Choosing moments to bound the energy of a C₁₂H₁₂ non-Kekulé diradical with one square in the Hubbard model

The molecule is C₁₂H₁₂, with the SMILES [CH2]C(=C)C(C=C)=C1C(=C)C=C1[CH2]. Its 12 carbons, numbered in that order, have one π orbital each, and the 12 bonds are 1–2–3, 4–5–6, 7–8–9, 10–11–12, 2–4, 4–7, 7–11 and 8–10. The Hamiltonian is H = −t Σ hᵢⱼ + U Σ nᵢ↑nᵢ↓, where hᵢⱼ = Σσ (c†ᵢσ cⱼσ + h.c.) hops along a bond. Here t = 1 and U = 1, so energies are in units of t.

E₀ is the lowest energy of this finite lattice model with 12 π electrons. Which of nine families of constraints raise a lower bound on it most cheaply?

Bounds are rounded outwards (lower ones down, upper ones up), and in the table of candidates, shares between 1.5% and 2% are rounded down. Unless stated otherwise, gaps and percentages come from the printed numbers.

The Hückel levels are ±2.431, ±1.862, ±1.190, ±1, ±0.455 and 0 (twice), so 12 free electrons leave an open shell, with two in the two orbitals at 0, at a total of −13.88. With the interaction, the best determinant found, which breaks spin symmetry with |n↑ − n↓| up to 0.58, gives E₀ ≤ −11.1264, and a Lanczos vector of spin 0 over 853,776 determinants gives E₀ ≤ −11.3398. Their difference, 0.2134, serves as the correlation energy.

A ground state makes the matrix ⟨A†B⟩ positive semidefinite for A, B in any list of operators, and has ⟨A†(Σnᵢ − 12)⟩ = 0, so the least ⟨H⟩ under these conditions is a lower bound. The first list has 1, cᵢσ, nᵢ, nᵢ↑nᵢ↓, cᵢ↑cᵢ↓, the spins Sᵢ and their adjoints. Averaging over spin rotations, particle–hole conjugation and the four permutations of the atoms that preserve H leaves 190 unknown moments, and the bound is −13.8756, which up to rounding is no better than dropping the interaction. No state has the optimal moments found. They make atom 2 empty, single and double with probabilities p₀ = 0.000, p₁ = 1.000 and p₂ = 0.000, for which Cauchy–Schwarz limits √(⟨h₁₂⟩² + ⟨h₂₃⟩² + ⟨h₂₄⟩²) to √(8p₁)(√p₀ + √p₂) = 0.00, yet they have √(1.309² + 1.309² + 0.737²) = 1.99.

At atom 2 the equations of motion are
  [c₂↑, H] = −c₁↑ − c₃↑ − c₄↑ + n₂↓c₂↑,
  [n₂↓c₂↑, H] = n₂↓c₂↑ − (n₂↓c₁↑ − S⁻₂c₁↓ + c†₁↓c₂↑c₂↓) − (n₂↓c₃↑ − S⁻₂c₃↓ + c†₃↓c₂↑c₂↓) − (n₂↓c₄↑ − S⁻₂c₄↓ + c†₄↓c₂↑c₂↓).
They suggest some of these nine candidates, each taken together with adjoints, spin-rotated images and i ↔ j:
- Hubbard operators: nᵢ↓cᵢ↑ on the 12 atoms
- bond hops: c†ᵢσ cⱼσ′ on the 12 bonds
- spin-dressed electrons: Sᶻᵢcⱼ↑ + S⁻ᵢcⱼ↓ on the 12 bonds
- pair-dressed holes: c†ⱼ↓cᵢ↑cᵢ↓ on the 12 bonds
- electron triples: cᵢ↑cᵢ↓cⱼ↑ on the 12 bonds
- assisted hops: Σσ (nᵢ,−σ − ½)c†ᵢσ cⱼσ on the 12 bonds
- distant spin dressings: Sᶻᵢcₖ↑ + S⁻ᵢcₖ↓ on the 15 pairs i, k two bonds apart
- distant pairs: cᵢσ cₖσ′ on the 15 pairs i, k two bonds apart
- two-site density matrices: ρ ⪰ 0 on the 12 bonds

Each round tries every candidate left. The table gives the share of the remaining gap that it closes, and in brackets the moments that it adds. Of those that close at least 2% and a third of the round's largest share, the best per added moment is kept. A row ends when its family is kept. We stop after six rounds. Figures for sets whose bounds aren't printed use unrounded values.

candidate | round 1 | round 2 | round 3 | round 4 | round 5 | round 6
Hubbard operators | 87% (56) | 79% (48)
bond hops | 69% (190) | 53% (190) | 3% (190) | 6% (178) | 1.6% (157) | 4% (133)
spin-dressed electrons | 0% (128) | 56% (120) | 58% (183)
pair-dressed holes | 52% (111) | 27% (111) | 14% (174) | 17% (285) | 11% (389)
electron triples | 0% (86) | 4% (78) | 0% (78) | 0% (78) | 0% (78) | 3% (45)
assisted hops | 40% (385) | 18% (377) | 0% (377) | 0% (377) | 0% (377) | 0.3% (353)
distant spin dressings | 0% (175) | 8% (175) | 55% (250) | 54% (392)
distant pairs | 0% (215) | 3% (215) | 0% (195) | 6% (195) | 0% (176) | 0% (145)
two-site density matrices | 35% (8)

round | added | moments | largest block | seconds for the kept set | E₀ ≥ | gap/correlation energy
1 | two-site density matrices | 198 | 10 | 0.3 | −12.9795 | 768%
2 | Hubbard operators | 246 | 18 | 0.3 | −11.6766 | 158%
3 | spin-dressed electrons | 429 | 34 | 0.3 | −11.4816 | 66%
4 | distant spin dressings | 821 | 54 | 1.1 | −11.4056 | 31%
5 | pair-dressed holes | 1210 | 70 | 2.3 | −11.3984 | 27%
6 | electron triples | 1255 | 70 | 2.0 | −11.3967 | 27%

The spin-dressed electrons work together with the two-site density matrices: they raise the bound by under 0.001 in round 1, but by 0.926 in round 2. Once the Hubbard operators are in, the gain from spin-dressed electrons falls from 0.926 to 0.1950. Leaving one family out of the final set multiplies its gap by 1.00 (two-site density matrices), 5.5 (Hubbard operators), 1.86 (spin-dressed electrons), 2.0 (distant spin dressings), 1.16 (pair-dressed holes) and 1.03 (electron triples).

Here are some uncertified moments of the optima found, beside the symmetry-averaged trial state's. Spin correlations are left out where the energy needn't fix them yet.

moment | round 1 | round 2 | round 6 | trial state
⟨n₁↑n₁↓⟩ | 0.058 | 0.096 | 0.139 | 0.141
⟨n₂↑n₂↓⟩ | 0.058 | 0.210 | 0.218 | 0.220
⟨n₄↑n₄↓⟩ | 0.056 | 0.191 | 0.213 | 0.218
⟨n₅↑n₅↓⟩ | 0.104 | 0.197 | 0.206 | 0.207
⟨n₆↑n₆↓⟩ | 0.104 | 0.167 | 0.188 | 0.192
⟨h₁₂⟩ | 1.280 | 1.281 | 1.272 | 1.276
⟨h₂₄⟩ | 0.824 | 0.753 | 0.758 | 0.747
⟨h₄₅⟩ | 1.110 | 0.916 | 0.887 | 0.872
⟨h₄₇⟩ | 1.256 | 1.358 | 1.401 | 1.422
⟨h₅₆⟩ | 1.621 | 1.696 | 1.722 | 1.734
⟨S₁·S₂⟩ | – | – | −0.208 | −0.210
⟨S₂·S₄⟩ | – | – | −0.071 | −0.063
⟨S₄·S₅⟩ | – | – | −0.094 | −0.087
⟨S₄·S₇⟩ | – | – | −0.242 | −0.241

The mean occupations per one-electron orbital, each rounded on its own, are:

level | round 1 | round 2 | round 6 | trial state
−2.431 | 1.997 | 1.995 | 1.990 | 1.991
−1.862 | 1.989 | 1.991 | 1.987 | 1.988
−1.190 | 1.995 | 1.979 | 1.977 | 1.976
−1.000 | 2.000 | 1.970 | 1.976 | 1.973
−0.455 | 1.983 | 1.876 | 1.930 | 1.945
0.000 | 1.000 | 1.000 | 1.000 | 1.000
0.455 | 0.017 | 0.124 | 0.070 | 0.055
1.000 | 0.000 | 0.030 | 0.024 | 0.027
1.190 | 0.005 | 0.021 | 0.023 | 0.024
1.862 | 0.011 | 0.009 | 0.013 | 0.012
2.431 | 0.003 | 0.005 | 0.010 | 0.009

With the multipliers checked in interval arithmetic, the families kept give −11.3967 ≤ E₀ ≤ −11.3398. For other values of U, here is the bracket with the first list and Hubbard operators, and the share of it that one more family closes.

U | 2 | 4 | 8 | 16
E₀ ≤ | −9.295 | −6.455 | −3.741 | −1.962
E₀ ≥ | −9.990 | −7.619 | −4.990 | −2.831
bond hops | 4% | 6% | 6% | 4%
spin-dressed electrons | 58% | 57% | 58% | 60%
pair-dressed holes | 9% | 7% | 4% | 2%
electron triples | 0% | 0% | 0% | 0%
assisted hops | 0% | 0% | 0% | 0%
distant spin dressings | 47% | 35% | 24% | 13%
distant pairs | 0% | 0% | 0% | 0%
two-site density matrices | 0% | 0% | 0% | 0%